Bounds on the addition energy of a complete bipartite graph of 3 and 4 sites in the extended Hubbard model

The seven sites have one orbital each, and the 12 bonds are 3–4, 1–4, 1–5, 1–6, 1–7, 2–4, 2–5, 2–6, 2–7, 3–5, 3–6 and 3–7. The Hamiltonian is H = −t Σ hᵢⱼ + U Σ nᵢ↑nᵢ↓ + V Σ (nᵢ − 1)(nⱼ − 1), where hᵢⱼ = Σσ (c†ᵢσ cⱼσ + h.c.) hops along a bond. Here t = 1, U = 3 and V = 0.5 on the bonds, so energies are in units of t.

E(N) is the lowest energy of this finite lattice model with N electrons and any spin. We bound Δ = E(6) + E(4) − 2E(5).

Bounds are rounded outwards (lower ones down, upper ones up). Differences and percentages come from the printed numbers.

The one-electron levels are ±3.464 and 0 (five times), so five free electrons leave an open shell, with three in the five orbitals at 0. The interaction alone is least for occupations such as 1111000, 1111100 and 1111110, with 4, 5 and 6 electrons.

energy | N = 4 | N = 5 | N = 6 | second difference
free electrons | −6.928 | −6.928 | −6.928 | 0.000
least interaction energy | 0 | 0 | 0 | 0
best determinant found (upper bounds) | −5.825 | −5.711 | −5.367 | 0.230
Lanczos vector (upper bounds) | −5.923 | −5.818 | −5.524 | 0.189

The Lanczos vectors have spins 1, 3/2 and 1. To prove Δ > 0, lower bounds on E(4) and E(6) must add up to more than 2×(−5.818) = −11.636. For each N we minimize ⟨H⟩ over moments for which ⟨A†B⟩ is a positive semidefinite matrix and ⟨A†(Σnᵢ − N)⟩ = 0, averaging over the 144 permutations of the sites that preserve H, and verify the dual solution in interval arithmetic. For N = 5 every multiplet has a member with total Sᶻ = ½, so that is fixed too. Rung 0 draws A and B from 1, cᵢσ, nᵢ, nᵢ↑nᵢ↓, cᵢ↑cᵢ↓ and the spins Sᵢ, and each later rung adds a family, all together with adjoints, spin-rotated images and i ↔ j.

rung | added | most moments | seconds | E(4) ≥ | E(5) ≥ | E(6) ≥ | Δ ≥ | Δ ≤
0 | – | 39 | 0.2 | −6.929 | −7.595 | −7.529 | −2.822 | 3.743
1 | nᵢ↓cᵢ↑ on the 7 sites | 53 | 0.2 | −6.848 | −7.294 | −7.270 | −2.482 | 3.141
2 | c†c and cc on all 21 pairs (the D, Q and G conditions) | 116 | 0.4 | −5.986 | −6.019 | −5.956 | −0.306 | 0.591
3 | Sᶻᵢcⱼ↑ + S⁻ᵢcⱼ↓ on the 12 bonds | 138 | 0.6 | −5.975 | −6.018 | −5.949 | −0.288 | 0.589
4 | nᵢcⱼ↑ on the 12 bonds | 174 | 0.7 | −5.938 | −5.986 | −5.899 | −0.201 | 0.525
5 | c†ⱼ↓cᵢ↑cᵢ↓ on the 12 bonds | 212 | 0.8 | −5.938 | −5.984 | −5.895 | −0.197 | 0.521
6 | Sᶻᵢcₖ↑ + S⁻ᵢcₖ↓ on the 9 pairs i, k two bonds apart | 254 | 1.5 | −5.927 | −5.929 | −5.794 | −0.085 | 0.411

No rung decides the sign of Δ, which the trial states put at 0.189. The last brackets on the three energies are 0.004, 0.111 and 0.270 wide, which makes that on Δ 0.496 wide, or 262% of the trial states' |Δ|.

Rung 6 gives these bounds when it is told less about the sector.

rung 6 with | E(4) ≥ | E(5) ≥ | E(6) ≥ | Δ ≥ | Δ ≤
no condition on Sᶻ | −5.927 | −5.953 | −5.794 | −0.085 | 0.459
only ⟨Σnᵢ⟩ = N | −5.933 | −6.037 | −5.809 | −0.106 | 0.627

These are some of the last rung's uncertified moments, with the symmetry-averaged trial states' in brackets.

moment | N = 4 | N = 5 | N = 6
⟨n₁⟩ | 1.010 (1.011) | 0.640 (0.341) | 0.802 (0.681)
⟨n₄⟩ | 0.243 (0.242) | 0.770 (0.994) | 0.899 (0.990)
Σ⟨nᵢ↑nᵢ↓⟩ | 0.378 (0.380) | 0.310 (0.382) | 0.439 (0.431)

Around other electron numbers, rung 6 gives:

N | E(N) ≥ | E(N) ≤ | Δ ≥ | trial Δ | Δ ≤
2 | −3.863 | −3.862 | – | – | –
3 | −5.024 | −5.022 | 0.254 | 0.259 | 0.263
4 | −5.927 | −5.923 | 0.893 | 1.006 | 1.014
5 | −5.929 | −5.818 | −0.085 | 0.189 | 0.411
6 | −5.794 | −5.524 | 0.029 | 0.143 | 0.683
7 | −5.090 | −5.087 | 1.586 | 2.126 | 2.132
8 | −2.794 | −2.524 | 0.029 | 0.143 | 0.683
9 | 0.071 | 0.182 | – | – | –